Anticommutation bounds for Ising bonds with mixed axes in a field on a polyhedron of 4 triangles and 4 pentagons

With Pauli matrices X, Y, Z on 10 sites, H is the sum of
2XᵢXⱼ on i–j = 1–7, 2–3, 2–4, 3–4, 4–6, 5–6, 6–7, 7–8, 8–9, 8–10, 9–10
ZᵢZⱼ on i–j = 1–2, 1–8, 3–9, 4–5, 5–10
−Zᵢ on every site
Bound its lowest eigenvalue E₀.

Bounds, including those on the stars' eigenvalues, are rounded outwards (lower ones down, upper ones up). Percentages come from the printed bounds.

The 26 terms alone give E₀ ≥ −11×2 − 15×1 = −37. If strings P anticommute in pairs, (Σ cP)² = Σ c². Split H into such groups, and add up their minima:
  2X₁X₇ − Z₁ ≥ −√5
  2X₂X₃ + Z₃Z₉ ≥ −√5
  2X₂X₄ + Z₁Z₂ ≥ −√5
  2X₃X₄ + Z₄Z₅ ≥ −√5
  2X₄X₆ − Z₄ ≥ −√5
  2X₅X₆ − Z₅ ≥ −√5
  2X₆X₇ − Z₆ ≥ −√5
  2X₇X₈ + Z₁Z₈ ≥ −√5
  2X₈X₉ − Z₈ ≥ −√5
  2X₈X₁₀ − Z₁₀ ≥ −√5
  2X₉X₁₀ + Z₅Z₁₀ ≥ −√5
  the 4 terms left, one by one, ≥ −4
So E₀ ≥ −11×√5 − 4×1 ≥ −28.597.

Halving some terms between two groups does better:
  2X₁X₇ − Z₁ ≥ −√5
  2X₂X₃ + Z₁Z₂ ≥ −√5
  2X₂X₄ − Z₂ ≥ −√5
  X₃X₄ − Z₃ ≥ −√2
  X₃X₄ − Z₄ ≥ −√2
  2X₄X₆ − Z₆ ≥ −√5
  X₅X₆ + Z₄Z₅ ≥ −√2
  X₅X₆ − Z₅ ≥ −√2
  2X₆X₇ − Z₇ ≥ −√5
  2X₇X₈ − Z₈ ≥ −√5
  X₈X₉ + Z₃Z₉ ≥ −√2
  X₈X₉ − Z₉ ≥ −√2
  X₈X₁₀ + Z₁Z₈ ≥ −√2
  X₈X₁₀ − Z₁₀ ≥ −√2
  2X₉X₁₀ + Z₅Z₁₀ ≥ −√5
So E₀ ≥ −7×√5 − 8×√2 ≥ −26.967.

Or split H into stars, each with the field on a site and half of each of its bonds. Their lowest eigenvalues are at least −2.237 for {1,5}, −2.501 for {2,3,9,10}, −3.355 for {4,8} and −3.163 for {6,7}, so E₀ ≥ −27.514.

From above, take a stabilizer state with Z₃ = Z₁₀ = +1 and X₁X₇ = X₂X₄ = X₄X₆ = X₅X₆ = X₆X₇ = X₇X₈ = X₈X₉ = −1. The other 17 terms average 0, as each anticommutes with one of these (X₂X₃ with Z₃, X₃X₄ with Z₃, X₈X₁₀ with Z₁₀, X₉X₁₀ with Z₁₀, Z₁Z₂ with X₁X₇, Z₁Z₈ with X₁X₇, Z₃Z₉ with X₈X₉, Z₄Z₅ with X₂X₄, …). So E₀ ≤ −7×2 − 2×1 = −16.

Diagonalization certifies −17.39788 ≤ E₀ ≤ −17.39787. Relative to that upper bound, the groups are 55% off, the stars 58% and the stabilizer state 8.0%. A moment bound minimizes ⟨H⟩ requiring only ⟨O†O⟩ ≥ 0, for O in the span of 1 and:
  the 30 single Paulis (80 moments after symmetry): E₀ ≥ −22.312, 28% off
  the 26 terms, knowing only which anticommute (Lovász): E₀ ≥ −26.628, 53% off
  the terms, with their true products (150 moments): E₀ ≥ −18.388, 5.7% off
  + all strings on a site or bond (1334 moments, 1 s): E₀ ≥ −17.521, 0.71% off
  + products of touching terms (1653 moments, 2 s): E₀ ≥ −17.453, 0.32% off
  + products of any two terms (4935 moments, 65 s): E₀ ≥ −17.4023, 0.025% off

Uncertified means of each type of term:
term | Lovász | last relaxation | a ground state
XX | −0.826 | −0.597 | −0.598
ZZ | −0.563 | −0.137 | −0.132
Z | 0.563 | 0.358 | 0.359